A one-dimensional cluster A₃BC with contact forces

The real line holds three bosons A of mass 5, one particle B of mass 1 and a fixed centre C. H = Σpᵢ²/2mᵢ + Σgᵢⱼδ(xᵢ − xⱼ) over ten pairs (ħ = 1), where g(AA) = 0, g(AB) = −1, g(AC) = −1 and g(BC) = 1. Is A₃BC stable, and where is the bottom E of its spectrum?

Decimal bounds, including those on the margin of stability, are rounded outwards (lower ones down, upper ones up). Percentages come from the printed bounds.

A pair of reduced mass μ has the cusp exp(−κ|x|), with κ = −μg: κ(AA) = 0 × 5/2 = 0, κ(AB) = 1 × 5/6 = 5/6, κ(AC) = 1 × 5 = 5 and κ(BC) = −1 × 1 = −1. So AB is bound at −½ × 5/6 × 1 = −5/12 and AC is bound at −½ × 5 × 1 = −5/2.

Share each particle's kinetic energy equally among its attractive pairs (two for A, three for B), which then have reduced masses μ(AB) = 30/13 and μ(AC) = 10. Dropping the BC repulsion leaves E ≥ −Σμg²/2 = −240/13 ≥ −18.4616.

Barta: E is at least the least Hψ/ψ of any positive ψ. The product ψ of the ten cusps cancels every δ, and decays in each gap at the rate a = Σκ of the pairs spanning it. With vᵢ = −∂ᵢ ln ψ/mᵢ, the ten orderings up to reflection have
ordering | a | v | Hψ/ψ = −Σ½mv² | probability
AAABC | 35/6, 35/3, 35/2, 14 | −7/6, −7/6, −7/6, 7/2, 0 | −49/3 | 0.0088
AAACB | 35/6, 35/3, 35/2, 3/2 | −7/6, −7/6, −7/6, 0, 3/2 | −34/3 | 0.0822
AABAC | 35/6, 35/3, 59/6, 14 | −7/6, −7/6, 11/6, −5/6, 0 | −92/9 | 0.0157
AABCA | 35/6, 35/3, 59/6, 35/6 | −7/6, −7/6, 11/6, 0, 7/6 | −107/9 | 0.0376
AACAB | 35/6, 35/3, 17/3, 3/2 | −7/6, −7/6, 0, 5/6, 3/2 | −29/3 | 0.2539
AACBA | 35/6, 35/3, 17/3, 35/6 | −7/6, −7/6, 0, −1/6, 7/6 | −92/9 | 0.0653
ABAAC | 35/6, 17/3, 59/6, 14 | −7/6, 1/6, −5/6, −5/6, 0 | −62/9 | 0.0323
ABACA | 35/6, 17/3, 59/6, 35/6 | −7/6, 1/6, −5/6, 0, 7/6 | −77/9 | 0.0775
ACAAB | 35/6, 59/6, 17/3, 3/2 | −7/6, 0, 5/6, 5/6, 3/2 | −8 | 0.3012
BAAAC | 3/2, 17/3, 59/6, 14 | −3/2, −5/6, −5/6, −5/6, 0 | −19/3 | 0.1255
The least value, in AAABC, proves E ≥ −49/3 ≥ −16.3334. The probabilities go as 1/Πa, and averaging with their unrounded values gives E ≤ −8.8948.

The v need not be a gradient. Squaring ∂ᵢ + mᵢvᵢ proves E ≥ −max Σ½mv² whenever the separation speeds of two neighbours, before and after their exchange, add up to at least −2g: 0 for AA, 2 for AB, 2 for AC and −2 for BC. The centre C keeps v = 0. The optimum rounds to this, with v reversed and negated in mirror images.
ordering | v | Σ½mv²
AAABC | −0.72, −0.72, −0.72, 3.22, 0 | 9.0722
AAACB | −1.05, −1.05, −1.05, 0, 1.22 | 9.01295
AABAC | −1.13, −1.13, 1.01, −0.93, 0 | 9.0568
AABCA | −0.97, −0.97, 1.74, 0, 1.07 | 9.08055
AACAB | −1.06, −1.06, 0, 0.95, 1.58 | 9.12245
AACBA | −1.09, −1.09, 0, −0.26, 1.11 | 9.05455
ABAAC | −1.41, −0.73, −0.87, −0.87, 0 | 9.0212
ABACA | −1.24, −0.2, −0.91, 0, 1.13 | 9.1265
ACAAB | −1.07, 0, 0.94, 0.94, 1.9 | 9.08525
BAAAC | −2.25, −0.93, −0.93, −0.93, 0 | 9.018
In AACAB, for instance, AA has 2 × 0 = 0, AC has 1.06 + 0.94 = 2 with ACAAB, CA has 0.95 + 1.05 = 2 with AAACB and AB has 0.63 + 1.37 = 2 with AACBA. Hence E ≥ −9.1265.

For an upper bound, let the rate in a gap depend freely on the two groups that it separates: a = 5.7 for A–A₂BC, 1.7 for B–A₃C, 14.6 for C–A₃B, 11.3 for A₂–ABC, 5.9 for AB–A₂C, 10.2 for AC–A₂B and 17 for BC–A₃.
ordering | probability, rounded to sum to 1 | v | Σ½mv² | contacts Σga
AAABC | 0.0103 | −1.14, −1.12, −1.14, 2.4, 0 | 12.51 | −17 + 14.6 = −2.4
AAACB | 0.0884 | −1.14, −1.12, −1.14, 0, 1.7 | 11.08 | −17 + 1.7 = −15.3
AABAC | 0.0172 | −1.14, −1.12, 1.1, −0.88, 0 | 8.926 | −11.3 − 10.2 − 14.6 = −36.1
AABCA | 0.0439 | −1.14, −1.12, 1.1, 0, 1.14 | 10.24 | −11.3 + 10.2 − 5.7 = −6.8
AACAB | 0.2547 | −1.14, −1.12, 0, 0.84, 1.7 | 9.594 | −11.3 − 5.9 − 1.7 = −18.9
AACBA | 0.0760 | −1.14, −1.12, 0, 0.2, 1.14 | 9.654 | −11.3 + 5.9 − 5.7 = −11.1
ABAAC | 0.0329 | −1.14, −0.2, −0.86, −0.88, 0 | 7.054 | −5.7 − 5.9 − 14.6 = −26.2
ABACA | 0.0842 | −1.14, −0.2, −0.86, 0, 1.14 | 8.367 | −5.7 − 5.9 − 10.2 − 5.7 = −27.5
ACAAB | 0.2822 | −1.14, 0, 0.86, 0.84, 1.7 | 8.307 | −5.7 − 10.2 − 1.7 = −17.6
BAAAC | 0.1102 | −1.7, −0.84, −0.86, −0.88, 0 | 6.994 | −1.7 − 14.6 = −16.3
The unrounded entries give E ≤ −8.9526, and sums of 3, 8 and 24 such functions, with identical particles told apart and then symmetrized, give −8.9656, −8.9973 and −9.0044 (2.7 s).

Against E ≤ −9.0044, relative gaps are 105% for shared kinetic energy, 81% for Barta and 0.84% for the unrounded v, whose bound is −9.0800 (30 ms). Dropping the BC repulsion lowers that to −10.516. Uncertified, the optimum's multipliers (and the trial state) give probability 0.258 (0.272) to ACAAB, 0.275 (0.272) to AACAB and 0.110 (0.101) to AAACB, the trial state's three likeliest orderings, while ⟨δ⟩ is 2.59 (2.59) for AA, 1.35 (1.31) for AB, 5.07 (5.09) for AC and 1.10 (1.16) for BC.

The same bound on the fragments gives thresholds of −15/2 for B + A₃C, at least −5.5793 for A + A₂BC, −65/12 for AB + A₂C, at least −3.5734 for AC + A₂B, at least −2.5651 for A₂ + ABC, at least −1.8750 for C + A₃B and 0 for BC + A₃. So A₃BC is stable, by at least 1.5044 and at most 1.5800, against B + A₃C.